Rydberg blockade on a king's graph with vacancies (19 atoms), at detuning Δ = 1

19 atoms sit on a square grid of spacing 1 (dots are empty):
  .  1  .  2  3  4
  .  5  6  7  8  .
  9 10 11 12 13 14
 15 16 17 18 19  .
A radius of 1.6 blockades 48 pairs. No such pair may be doubly excited. In units of half the Rabi frequency, H = −Σ σˣᵢ − Δk on the allowed configurations, where k counts excited atoms and Δ = 1. Bound the lowest energy E₀.

Bounds, including those on Hψ/ψ, ⟨k⟩ and the cliques' levels, are rounded outwards (lower ones down, upper ones up). Widths come from the printed bounds.

Keeping the blockade only inside the cliques {1,5,6}, {2,3,7,8}, {4}, {9,10,15,16}, {11,12,17,18}, {13,14,19} enlarges the space, which can only lower the energy. Each clique is then a superatom whose drive grows as √size, with lowest level −(1 + √(1 + 4×4))/2 > −2.562, −(1 + √(1 + 4×3))/2 > −2.303 and −(1 + √(1 + 4×1))/2 > −1.619, so E₀ ≥ −3×2.562 − 2×2.303 − 1.619 = −13.911.

Off-diagonal elements are ≤ 0, so E₀ ≥ min Hψ/ψ for any ψ > 0 (Barta). The N(k) configurations with k excitations leave at most F(k) atoms free to be excited. Take ψ = 0.7ᵏ. Then Hψ/ψ (last column) is lowest for an excited set that leaves the most free:
k | N | such a set | its free atoms | F | −k/0.7 − k − 0.7F ≥
0 | 1 | {} | {1…19} | 19 | −13.3
1 | 19 | {1} | {2,3,4,7…19} | 16 | −13.63
2 | 123 | {1,4} | {2,7,9…19} | 13 | −13.96
3 | 342 | {1,2,4} | {9…19} | 11 | −14.99
4 | 426 | {1,2,4,14} | {9,10,11,12,15,16,17,18} | 8 | −15.32
5 | 221 | {1,2,4,9,14} | {11,12,17,18} | 4 | −14.95
6 | 39 | {1,2,4,9,11,13} | {} | 0 | −14.58
So this ψ gives E₀ ≥ −15.32. From above, ψ = 0.8ᵏ weights the rows by N×0.64ᵏ ≈ 1, 12.2, 50.4, 89.7, 71.5, 23.7, 2.68. The unrounded weights give ⟨k⟩ ≥ 3.196, so E₀ ≤ −(1 + 2/0.8)⟨k⟩ ≤ −11.18.

Now let ψ be any function of k. Barta gives E₀ ≥ −14.93 if every ratio r(k) = ψ(k+1)/ψ(k) has F(k)r(k) ≤ 14.93 − k − k/r(k−1). Rounding each down:
  r(0) = 14.93/19 → 0.785
  r(1) = (14.93 − 1 − 1/0.785)/16 → 0.791
  r(2) = (14.93 − 2 − 2/0.791)/13 → 0.8
  r(3) = (14.93 − 3 − 3/0.8)/11 → 0.743
  r(4) = (14.93 − 4 − 4/0.743)/8 → 0.693
  r(5) = (14.93 − 5 − 5/0.693)/4 → 0.678
and finally 14.93 − 6 − 6/0.678 ≈ 0.080 ≥ 0. This is a tridiagonal eigenproblem with squared off-diagonals (k+1)F(k) = 19, 32, 39, 44, 40, 24. Rayleigh's upper bound replaces F(k) by its mean (k+1)N(k+1)/N(k), giving 19, 2²×123/19 ≈ 25.9, 3²×342/123 ≈ 25.0, 4²×426/342 ≈ 19.9, 5²×221/426 ≈ 13.0, 6²×39/221 ≈ 6.35.

Barta's and Rayleigh's bounds, each optimized separately, with parameters counted after symmetry and widths relative to the 6.0043 that driving provably gains below −6:
  ψ(k), from the two tridiagonal eigenvalues (6 parameters): [−14.9204, −11.2592], 61%
  a factor per excited atom (19 parameters): [−13.5174, −11.9353], 26%
  × a function of k (24 parameters): [−13.1188, −11.9429], 20%
  × a factor per free atom (40 parameters, 0.3 s): [−12.3142, −11.9974], 5.3%
  × pair factors at distance 2 in the blockade graph (92 parameters, 2 s): [−12.2064, −11.9994], 3.4%
  eigenvector (all 1171 configurations): [−12.0044, −12.0043]

Eigenvectors also give E₀ ≥ −11.1045 at Δ = 0.75 and −12.9783 at 1.25. By concavity in Δ, the ground state's ⟨k⟩ lies between 4(12.0043 − 11.1045) = 3.5992 and 4(12.9783 − 12.0043) = 3.896.